A Delsarte–Yudin test of the harmonic frame {0, 1, 3, 8, 9, 11} modulo 16 as a ground state of 1/r on ℂP⁵

N = 16 pure states of a system with 6 levels act as classical particles. Unit vectors x and y have the distance r = √(1 − |⟨x,y⟩|²). The energy E sums 1/r over all 120 pairs, and E₀ is its minimum. The candidate is the states with amplitudes ω^(ja)/√6, where ω = exp(2πi/16), a runs over 0, 1, 3, 8, 9, 11, and j = 0, …, 15.

Bounds are rounded outwards (lower ones down, upper ones up). Unlike other decimals, differences from a bound (also as percentages) use its printed value.

Among the a, the differences 1, 2, …, 8 modulo 16 occur 2, 2, 2, 0, 2, 2, 2, 6 times. So |Σ ω^(ja)|² = 0, 12, 0, 4, 0, 12, 0, 4 for j = 1, …, 8, and dividing by 36 gives the squared overlaps.

With t = |⟨x,y⟩|², a pair has f(t) = 1/(1 − t)^(1/2). The zonal polynomials of ℂP⁵ are P₁ = (6t − 1)/5, P₂ = (28t² − 14t + 1)/15, P₃ = (120t³ − 108t² + 24t − 1)/35, P₄ = (495t⁴ − 660t³ + 270t² − 36t + 1)/70, … Decimals are calculated from unrounded values, and then rounded.
t | partners n | f | P₁ | P₂ | P₃ | P₄
0 | 8 | 1 | −1/5 | 1/15 | −1/35 | 1/70
1/9 | 3 | 1.06066 | −1/15 | −17/1215 | 121/8505 | −181/25515
1/3 | 4 | 1.22474 | 1/5 | −1/27 | −1/63 | 1/105
So E/N = ½ Σ n f = 8.0405. The candidate's structure factors S_k = 1 + Σ n P_k are S₁ = 0, S₂ = 544/405, S₃ = 304/405, S₄ = 1924/1701, so it's a 1-design. Any configuration's S_k are sums of squares, and for h = Σ c_k P_k,
2E/N = 16c₀ − h(1) + Σ n (f − h) + Σ_(k≥1) c_k S_k.
A bound needs h ≤ f and c₁, c₂, … ≥ 0.

Interpolating f at its own 0, 1/9, 1/9, 1/3, 1/3 gives Newton coefficients 1, 0.545942, 0.456118, 0.545403, 0.697667, and h = 1.11036 + 0.691003 P₁ + 0.532443 P₂ + 0.317343 P₃ + 0.09866 P₄. It proves E₀/N ≥ 7.5079, and misses the candidate by (c₂S₂ + c₃S₃ + c₄S₄)/2 ≈ 0.53.

With S₁ = 0 the 15 partners have the mean t = 1/9, so Jensen's inequality suggests a tangent there. At t = 1/9, f = 1.06066 and f′ = 0.596621, so the tangent is h = 1.09381 + 0.497184 P₁. The slack f − h = (t − 1/9)² f⁽²⁾(ξ)/2 is nonnegative, like every derivative of f. Hence E₀/N ≥ (16c₀ − h(1))/2 ≈ (16 × 1.09381 − 1.59099)/2, and
7.9549 ≤ E₀/N ≤ 8.0405.

These bounds differ by 0.0856, which is 29% of the 0.293 saved over random positions. Of the slack, 26.3% comes from t = 0 and 73.7% from t = 1/3. The candidate is not a ground state: numerical descent reaches a verified E/N ≤ 7.9550, which is below the candidate's E/N by 0.0855, or over 99% of the gap. So 7.9549 ≤ E₀/N ≤ 7.9550.